Is there a gap in a qutrit chain with the moves 01 ↔ 10 and 12 ↔ 21?

Each site of an infinite chain has the states |0⟩, |1⟩, |2⟩, and H = Σhᵢ, where hᵢ acts on 2 consecutive sites as P₁ + P₂ + P₃, with orthogonal projectors on
P₁: 3|01⟩ − |10⟩
P₂: |12⟩ + 2|21⟩
P₃: the span of |11⟩, |20⟩
Bound Δ, the infimum of the positive spectrum over all finite defects and domain walls between zero-energy states.

All bounds are rounded outwards (lower ones down, upper ones up). The percentage width comes from the printed bounds, as does the percentage after “at least”, which is rounded down.

The moves conserve the counts N(1) and N(2). Up to period 3, the repeating patterns on which no term acts are 0 and 2.

Upper bounds. H maps a finite defect in such patterns only to other shapes and positions of it, and any positive level among these is at least Δ (z is the Bloch phase per step, tried at ±1). A search of hundreds of defects for low levels gave these examples:
- …000 1 000… only hops, in steps of 1. On it 10H = 10 − 3z − 3z⁻¹. At z = 1 this is 2/5.
- …222 1 222… only hops, in steps of 1. On it 5H = 5 + 2z + 2z⁻¹. At z = −1 this is 1/5.

On 3 sites, h₁+h₂ splits the strings on which it acts into connected classes:
001 010 100: [[9,−3,0], [−3,10,−3], [0,−3,1]]/10, eigenvalues 0, 7/10, 13/10
011 101 110: [[19,−3,0], [−3,10,−3], [0,−3,11]]/10, eigenvalues 7/10, 13/10, 2
012 021 102: [[11,4,−3], [4,8,0], [−3,0,1]]/10, characteristic polynomial x(50x² − 100x + 41), eigenvalues 0, (10 − 3√2)/10, (10 + 3√2)/10
020 (and 3 more with this spectrum): 1
111: 2
112 121 211: [[6,2,0], [2,5,2], [0,2,9]]/5, eigenvalues 3/5, 7/5, 2
120 201 210: [[12,0,4], [0,19,−3], [4,−3,9]]/10, characteristic polynomial (x − 2)(50x² − 100x + 41), eigenvalues (10 − 3√2)/10, (10 + 3√2)/10, 2
122 212 221: [[1,2,0], [2,5,2], [0,2,4]]/5, eigenvalues 0, 3/5, 7/5

A short certificate, checked exactly, is M = {h₁,h₂} + ΣᵢΣ_P aᵢ(P) Pᵢ ≥ 0, where h = ΣP:
projector | a₁, a₂ | 1 − Σa
P₁ | 0.5, 0.33 | 0.17
P₂ | 0.43, 0.4 | 0.17
P₃ | 0.4, 0.43 | 0.17
The anticommutators have total weight 1 at distance 1, as in H², and farther terms commute and have products ≥ 0. So the translates of M add up to at most H² − 0.17H, and Δ ≥ 0.17. On each class of connected states on which a term acts, M is
001 010 100: [[297,−369,90], [−369,663,−180], [90,−180,50]]/1000, characteristic polynomial x(4000x² − 4040x + 273), eigenvalues 0, 0.0728, 0.937
011 101 110: [[2680,−720,90], [−720,527,−429], [90,−429,633]]/1000, eigenvalues 0.0487, 0.873, 2.92
012 021 102: [[89,52,−21], [52,32,−12], [−21,−12,5]]/100, characteristic polynomial x(2500x² − 3150x + 41), eigenvalues 0, 0.0132, 1.25
020 (and 1 more with this spectrum): 43/100
111: 283/100
112 121 211: [[440,320,80], [320,363,446], [80,446,1187]]/500, eigenvalues 0.00256, 1.13, 2.85
120 201 210: [[916,−120,612], [−120,2497,−639], [612,−639,537]]/1000, eigenvalues 0.00154, 1.21, 2.74
122 212 221: [[43,126,80], [126,372,240], [80,240,160]]/500, characteristic polynomial x(12500x² − 14375x + 126), eigenvalues 0, 0.00883, 1.14
200 (and 1 more with this spectrum): 2/5

Lower bounds. Let εₘ be the least nonzero level of m consecutive terms with open ends. Terms more than 1 apart commute, so their products are ≥ 0, and ‖h‖ ≤ 1. Squaring the block and adding its translates, as Knabe did, then gives Δ ≥ (mεₘ − 1)/(m − 1). Gosset and Mozgunov's weights j(m + 1 − j) on the terms give (ε₇ − 1/12) at m = 7. More flexibly, a semidefinite program makes Σᵢⱼhᵢhⱼ/(m − |i − j|) − γΣhᵢ/m + Y⊗1 − 1⊗Y ≥ 0 on the block, where Y acts on the excited states of m − 1 terms, within each class of strings that they connect. Over all translates Y cancels and only distant products are missing, so H² ≥ γH and Δ ≥ γ.
m | largest matrix | εₘ ≥ | in the class of | Knabe | Gosset–Mozgunov | unknowns in Y | γ | seconds
2 | 3 | 0.5757 | 012 | 0.1514 | 0.1514 | 4 | 0.199999 | 0.03
3 | 6 | 0.4169 | 0122 | 0.125 | 0.162 | – | not run | 0.01
4 | 10 | 0.3415 | 01222 | 0.122 | 0.168 | – | not run | 0.02
5 | 20 | 0.2997 | 012222 | 0.124 | 0.171 | – | not run | 0.05
6 | 35 | 0.2741 | 0122222 | 0.128 | 0.173 | – | not run | 0.1
7 | 70 | 0.2573 | 01222222 | 0.133 | 0.173 | – | not run | 0.3

What mattered at m = 2. Each version of that inequality is limited by a worst block state (uncertified), whose products at distance 0, 1, … add up to about the best γ, in units of its energy.
version | % of its energy in the leading parts of h | products by distance | γ
Y = 0 | P₂: 47, P₃: 27, P₁: 26 | 1.000, −0.849 | 0.1514
full | P₂: 100 | 1.000, −0.800 | 0.199999

So 0.199999 ≤ Δ ≤ 1/5, a width of under 0.001% of the upper bound. The level ε₇ exceeds Δ by at least 28%.